Weighted Anderson clusters for a spin-(½, 5/2, 3/2, ½) Heisenberg strip with four sites, one triangle and two pendant spins per cell

Each cell n ∈ ℤ has spins aₙ, bₙ, cₙ and dₙ of lengths ½, 5/2, 3/2 and ½ (ħ = 1), and

H = Σₙ [0.5 aₙ·bₙ + aₙ·cₙ + cₙ·aₙ₊₁ + aₙ·aₙ₊₁ + cₙ·dₙ].

Bound the ground-state energy per cell, e, by sharing each coupling among its copies in a finite cluster, equally and then optimally.

Gaps come from the printed, rounded bounds.

If the translates of K add up to H, then e is at least K's lowest level. All bounds are verified and rounded outwards. On the consecutive sites a₁, b₁, c₁, d₁, a₂ (written a₁…a₂), equal shares give

K = (1/2) a₁·b₁ + a₁·c₁ + c₁·a₂ + a₁·a₂ + c₁·d₁.

The lowest sectors of K begin at −1.288 for total spin ½ (4 multiplets), −3.160 for 3/2 (7), −3.896 for 5/2 (8) and −2.775 for 7/2 (7). So e ≥ −3.896.

On c₁…a₃, equal shares give

K = (1/2) (a₂·b₂ + c₁·a₂ + c₂·a₃ + c₁·d₁ + c₂·d₂) + a₂·c₂ + a₂·a₃.

The lowest sectors of K begin at −3.076 for total spin 3/2 (45 multiplets), −3.327 for 5/2 (52), −3.587 for 7/2 (46) and −3.234 for 9/2 (32). So e ≥ −3.587.

The lowest multiplet has ⟨c₁·a₂⟩ = −0.77 and ⟨c₂·a₃⟩ = −1.25; ⟨c₁·d₁⟩ = −1.237 and ⟨c₂·d₂⟩ = −1.194. To first order, moving part of a positive coupling to a copy with a higher mean raises the level. Optimizing and rounding gives

K = 0.5 a₂·b₂ + a₂·c₂ + 0.7 c₁·a₂ + 0.3 c₂·a₃ + a₂·a₃ + 0.4 c₁·d₁ + 0.6 c₂·d₂.

The lowest sectors of K begin at −2.845 for total spin 3/2, −3.176 for 5/2, −3.4994 for 7/2 and −3.487 for 9/2. So e ≥ −3.500. This cluster's −3.497 in the table below uses the shares before rounding.

Matrix-product states of bond dimension χ give e ≤ −3.382 (χ = 2), −3.4492 (χ = 4) and −3.4518 (χ = 8 to 48). For 5 of the 10 clusters tried, picked by their results, the table has the lower bound with equal shares, that level's total spin, and the bound with optimized shares. A gap is the distance to −3.4518 as a fraction of |e| ≈ 3.4518.

cluster | spins | states | equal shares | total spin | gap | optimized | gap | time
a₁…a₂ | 5 | 192 | −3.896 | 5/2 | 13% | −3.896 | 13% | 0.02 s
a₁…b₂ | 6 | 1152 | −3.782 | 5 | 9.6% | −3.782 | 9.6% | 0.02 s
c₁…a₃ | 7 | 1536 | −3.587 | 7/2 | 3.9% | −3.497 | 1.3% | 0.08 s
a₁…d₂ | 8 | 9216 | −3.577 | 6 | 3.6% | −3.497 | 1.3% | 0.7 s
a₁…a₃ | 9 | 18432 | −3.670 | 11/2 | 6.3% | −3.4589 | 0.21% | 2 s

So −3.4589 ≤ e ≤ −3.4518. The lower bound comes from the row a₁…a₃, by a separate certificate that is not printed.

On a₁…a₃, the rounded shares below, listed from left to right, prove e ≥ −3.4611. This cluster's −3.4589 in the table above uses the shares before rounding. At the optimum, some state of the lowest level gives all copies of a term one mean. The means are uncertified.

term | copies' means at equal shares | new shares | common mean at the optimum | trial state
aₙ·bₙ | −1.39, −1.28 | 0, 0.5 | −1.301 | −1.298
aₙ·cₙ | −1.01, −0.78 | 0.15, 0.85 | −0.880 | −0.880
cₙ·aₙ₊₁ | −0.86, −1.25 | 0.85, 0.15 | −0.881 | −0.880
aₙ·aₙ₊₁ | 0.18, 0.16 | 0.5, 0.5 | 0.167 | 0.173
cₙ·dₙ | −1.22, −1.23 | 0.5, 0.5 | −1.214 | −1.216

With coupling J on aₙ·cₙ, cₙ·aₙ₊₁, aₙ·aₙ₊₁ and cₙ·dₙ, the cluster c₁…a₃ has these rounded best shares. The upper bounds use χ ≤ 16.

J | equal-share bound | shares of cₙ·aₙ₊₁ | cₙ·dₙ | e ≥ | e ≤
0.25 | −1.496 | 0.185, 0.065 | 0.1, 0.15 | −1.459 | −1.441
0.5 | −2.166 | 0.35, 0.15 | 0.2, 0.3 | −2.114 | −2.082
1.5 | −5.061 | 1.05, 0.45 | 0.55, 0.95 | −4.937 | −4.870
2 | −6.559 | 1.4, 0.6 | 0.7, 1.3 | −6.397 | −6.308